Casimir inequalities for the spin-(½, 1) Heisenberg comb on a J₁–J₂ backbone

Each cell n ∈ ℤ has spins aₙ and bₙ of lengths ½ and 1 (ħ = 1), and

H = Σₙ [aₙ·aₙ₊₁ + aₙ·bₙ + 2 aₙ·aₙ₊₂].

Bound the ground-state energy per cell, e, in exact rationals by adding angular momenta.

Bounds and percentage ranges are rounded outwards (lower ends down, upper ends up), but a fraction's decimal after ≈ is rounded to the nearest. The gap and percentages come from the printed bounds.

Averaged over n, let x = ⟨aₙ·aₙ₊₁⟩, y = ⟨aₙ·bₙ⟩ and z = ⟨aₙ·aₙ₊₂⟩, so that e = x + y + 2z. A block here is two groups of spins, with one coupling inside each and one between them. The pairs in a group of total length A add up to [A(A + 1) − Σs(s + 1)]/2, and groups of lengths A ≥ B have a scalar product in [−B(A + 1), AB]. A block's lowest level, averaged over its images under the lattice's symmetries, is a linear inequality on the means, and a linear program combines these.

Single bonds give x ≥ −3/4, y ≥ −1 and z ≥ −3/4, so e ≥ −3/4 − 1 − 3/2 = −13/4 = −3.25.

Blocks of three spins:
- (a₁ + a₂ + a₃)² ≥ 3/4 (spin ½ or more) puts its three pairs' sum at or above (3/4 − 3×3/4)/2, so 2x + z ≥ −3/4 (the last optimum had −9/4).
- a₁·(b₁ + a₃) ≥ −½×(3/2 + 1), so y + z ≥ −5/4 (was −7/4).
- a₃·(a₁ + a₅) ≥ −½×(1 + 1), so z ≥ −1/2 (was −3/4).
Then e = (1/2)(2x + z) + (y + z) + (1/2)z ≥ −3/8 − 5/4 − 1/4 = −15/8 = −1.875. An optimal point is x = −1/8, y = −3/4, z = −1/2.

Blocks of four spins:
- a₃·(a₁ + b₃ + a₅) ≥ −½×(2 + 1), so y + 2z ≥ −3/2 (was −7/4).
Then e = (1/2)(2x + z) + (1/2)(y + z) + (1/2)(y + 2z) ≥ −3/8 − 5/8 − 3/4 = −7/4 = −1.75. An optimal point is x = −1/4, y = −1, z = −1/4. Such blocks of five or six gain nothing in x, y and z alone.

Bring in the uncoupled p = ⟨aₙ·bₙ₊₁ + bₙ·aₙ₊₁⟩/2, which must cancel in the end:
- With a₂ + a₃ of length 0 or 1, (a₂ + a₃)·(a₁ + b₂ + a₄) + 3 a₂·a₃ is at least 0 − 9/4 = −9/4 or −3 + 3/4 = −9/4, so 5x + y + 2z + p ≥ −9/4.
- With a₂ + a₃ of length 0 or 1, (a₂ + a₃)·(a₁ + b₂ + b₃ + a₄) + 4 a₂·a₃ is at least 0 − 3 = −3 or −4 + 1 = −3, so 3x + y + z + p ≥ −3/2.
- With a₁ + a₃ of length 0 or 1, −b₂·(a₁ + a₃) + a₁·a₃ is at least 0 − 3/4 = −3/4 or −1 + 1/4 = −3/4, so z − 2p ≥ −3/4.
Then e = (1/8)(5x + y + 2z + p) + (1/8)(3x + y + z + p) + (3/4)(y + 2z) + (1/8)(z − 2p) ≥ −9/32 − 3/16 − 9/8 − 3/32 = −27/16 = −1.6875. An optimal point is x = −3/16, y = −3/4, z = −3/8, p = 3/16.

Bring in the uncoupled q = ⟨aₙ·bₙ₊₂ + bₙ·aₙ₊₂⟩/2, r = ⟨aₙ·aₙ₊₃⟩ and t = ⟨aₙ·aₙ₊₄⟩, which must cancel in the end:
- With a₁ + a₂ + b₃ + a₄ + a₅ of length 0, 1, 2 or 3, 6 a₃·(a₁ + a₂ + b₃ + a₄ + a₅) + a₁·a₂ + a₁·b₃ + a₁·a₄ + a₁·a₅ + a₂·b₃ + a₂·a₄ + a₂·a₅ + b₃·a₄ + b₃·a₅ + a₄·a₅ is at least 0 − 5/2 = −5/2, −6 − 3/2 = −15/2, −9 + 1/2 = −17/2 or −12 + 7/2 = −17/2, so 14x + 6y + 13z + 2p + 2q + 2r + t ≥ −17/2.
- With a₁ + a₂ + a₄ + a₅ of length 0, 1 or 2, −2 b₃·(a₁ + a₂ + a₄ + a₅) + a₁·a₂ + a₁·a₄ + a₁·a₅ + a₂·a₄ + a₂·a₅ + a₄·a₅ is at least 0 − 3/2 = −3/2, −2 − 1/2 = −5/2 or −4 + 3/2 = −5/2, so 2x + z − 4p − 4q + 2r + t ≥ −5/2.
- With a₁ + a₂ + b₃ of length 0, 1 or 2, −4 a₅·(a₁ + a₂ + b₃) + a₁·a₂ + a₁·b₃ + a₂·b₃ is at least 0 − 7/4 = −7/4, −2 − 3/4 = −11/4 or −4 + 5/4 = −11/4, so x + p − 3q − 4r − 4t ≥ −11/4.
- With a₁ + b₃ + a₅ of length 0, 1 or 2, 4 a₃·(a₁ + b₃ + a₅) + a₁·b₃ + a₁·a₅ + b₃·a₅ is at least 0 − 7/4 = −7/4, −4 − 3/4 = −19/4 or −6 + 5/4 = −19/4, so 4y + 8z + 2q + t ≥ −19/4.
Then e = (7/114)(14x + 6y + 13z + 2p + 2q + 2r + t) + (5/114)(2x + z − 4p − 4q + 2r + t) + (1/19)(x + p − 3q − 4r − 4t) + (2/19)(y + z) + (2/19)(y + 2z) + (2/19)(4y + 8z + 2q + t) ≥ −119/228 − 25/228 − 11/76 − 5/38 − 3/19 − 1/2 = −119/76 ≈ −1.5658. An optimal point is x = −5/76, y = −1, z = −1/4, p = 5/38, q = 1/2, r = 3/38, t = 1/4.

All two-group blocks of up to six among nine consecutive spins (ordered a₁, b₁, a₂, …), with 13 unknowns, give e ≥ −1.5644 from 13 inequalities, a separate certificate that is not printed. The uncoupled p, q, r and t were picked with hindsight, by trying subsets of the means in this program's certificate.

From above, take products of blocks in which two groups at full length are coupled to their least total spin. The projection theorem gives the moments, and a bond between blocks has their product. Periods of 1, 2, 3 and 4 cells were searched.
- Single spins, repeated every four cells: point a₁, b₂, b₃, a₄ up and b₁, a₂, a₃, b₄ down. Then x = (−2×1/4 + 2×1/4)/4 = 0, y = −1/2 and z = −1/4, so e ≤ −1.
- Pairs, repeated every four cells: couple b₁ with a₁ to total spin ½, pointing up, so that ⟨a₁·b₁⟩ = −1, ⟨bᶻ₁⟩ = 2/3 and ⟨aᶻ₁⟩ = −1/6; likewise b₂ with a₂, pointing down; likewise b₃ with a₃, pointing down; likewise b₄ with a₄, pointing up. Then x = (−2×1/36 + 2×1/36)/4 = 0, y = −1 and z = −1/36, so e ≤ −19/18 ≈ −1.0556.
- Up to five spins, repeated every four cells: couple a₁ + b₃ (spin 3/2) with b₁ + a₃ (spin 3/2) to a singlet, so that, for example, ⟨a₁·a₃⟩ = −5/12, ⟨b₁·b₃⟩ = −5/3 and ⟨a₁·b₁⟩ = −5/6; likewise a₂ + b₄ with b₂ + a₄. Then x = 0, y = −5/6 and z = (−2×5/12 + 2×0)/4 = −5/24, so e ≤ −5/4 = −1.25.

Numerically, locally translation-invariant density matrices on 9 spins certify e ≥ −1.513 (2 s for the best cluster tried), and a matrix-product state of bond dimension 32 certifies e ≤ −1.425 (2 s). The gap between the rational bounds −1.5644 (from all two-group blocks) and −5/4 is 0.314, about 22% of |e| ≈ 1.425. By the numerical bounds, the rational lower bound's own error is 16 to 45% of that gap.

The matrix-product state has x = −0.029, y = −0.758, z = −0.319, p = 0.031, q = 0.419, r = 0.028 and t = 0.145 (uncertified). Its excess over −119/76, which includes its own error, is the sum of each inequality's slack times its multiplier:

inequality | slack | multiplier | product
14x + 6y + 13z + 2p + 2q + 2r + t ≥ −17/2 | 0.500 | 7/114 | 0.031
2x + z − 4p − 4q + 2r + t ≥ −5/2 | 0.524 | 5/114 | 0.023
x + p − 3q − 4r − 4t ≥ −11/4 | 0.803 | 1/19 | 0.042
y + z ≥ −5/4 | 0.173 | 2/19 | 0.018
y + 2z ≥ −3/2 | 0.104 | 2/19 | 0.011
4y + 8z + 2q + t ≥ −19/4 | 0.149 | 2/19 | 0.016

These products, from the rounded means, add up to 0.141.

With coupling J on the z bonds, e = x + y + Jz. Keep to coupled pairs. Other blocks then matter too:
- a₁·(b₁ + a₂) ≥ −½×(3/2 + 1), so x + y ≥ −5/4.

J | optimal x, y, z | e ≥
0 to 5/2 | −1/4, −1, −1/4 | −5/4 − (1/4)J
5/2 to 4 | −1/8, −1/2, −1/2 | −5/8 − (1/2)J